Proving the ground-state spin of a square of two-orbital ions with three electrons as the hopping varies

The cluster has eight orbitals and three electrons, with model parameters in eV:
- ions A, B, C and D: orbitals a and b at ε = 0, with b raised by 0.5; U = 4, J = 0.8
Each atom has Σ εᵢnᵢ + U Σ nᵢ↑nᵢ↓, plus Kanamori's (U − 5J/2)nᵢnⱼ − 2J Sᵢ·Sⱼ + J(c†ᵢ↑c†ᵢ↓cⱼ↓cⱼ↑ + h.c.) for each pair of its orbitals. The hopping −t Σσ (c†ᵢσ cⱼσ + h.c.) has t = 0.6 for A(a)–B(a), B(a)–C(a), C(a)–D(a) and A(a)–D(a); t = 0.3 for A(b)–B(b), B(b)–C(b), C(b)–D(b) and A(b)–D(b).

Let H(λ) be this Hamiltonian with every hopping multiplied by λ. E(S) is the finite model's lowest energy with three electrons and total spin S. Which spin is lowest at each point of 0.2 ≤ λ ≤ 0.8?

Lower bounds are rounded down, intervals where the spin is proved are rounded inwards, and those that contain a crossing outwards. Percentages come from the printed intervals.

Values on a grid prove nothing in between, but each E is a minimum of functions linear in λ, and so is concave. It therefore lies above the chord through any two lower bounds, between their points, and below the straight line ⟨H(λ)⟩ of any one trial state, whose slope is that state's hopping energy per unit λ. The lower bounds below come from verified Cholesky factorizations (the numbers of multiplets are 168 for S = 1/2 and 56 for S = 3/2; 0.1 s in all), and the lines from the lowest state at each point, rounded upwards.

λ | E(1/2) ≥ | line above E(1/2) | E(3/2) ≥ | line above E(3/2)
0.2 | −0.2265 | 0.0186 − 1.2249λ | −0.2401 | 0.0001 − 1.1999λ
0.34 | −0.4069 | 0.0524 − 1.3506λ | −0.4081 | 0.0001 − 1.1999λ
0.4 | −0.4895 | 0.0716 − 1.4023λ | −0.4801 | 0.0001 − 1.1999λ
0.8 | −1.1130 | 0.2478 − 1.7009λ | −0.9601 | 0.0001 − 1.1999λ

The lines above E(1/2) from λ = 0.4 and 0.8 meet at λ ≈ 0.5901, at a height of −0.7559. The rival chord, under E(3/2), is at −0.7082 there and clears both ends too, so S = 1/2 on that whole interval. Between λ = 0.4 and 0.34, the chord under E(3/2) minus the line 0.0716 − 1.4023λ above E(1/2) goes from 0.00922 to −0.002918, which gives S = 1/2 from 0.4 down to 0.355. The points were chosen one at a time, each near the middle of a long stretch that was still open. Using every interval's chords and the lines from its two ends, they decide this much:

point added | proved | share of the range left open
0.2 and 0.8 | S = 3/2 on (0.2, 0.248); S = 1/2 on (0.495, 0.8) | 41%
0.4 | S = 3/2 on (0.2, 0.316); S = 1/2 on (0.355, 0.8) | 6.5%
0.34 | S = 3/2 on (0.2, 0.3454); S = 1/2 on (0.3487, 0.8) | 0.55%

The quartet and the doublet cross somewhere in 0.3454 ≤ λ ≤ 0.3487. At λ = 0.34 their lines' slopes are −1.1999 and −1.3506, so raising λ favours the doublet.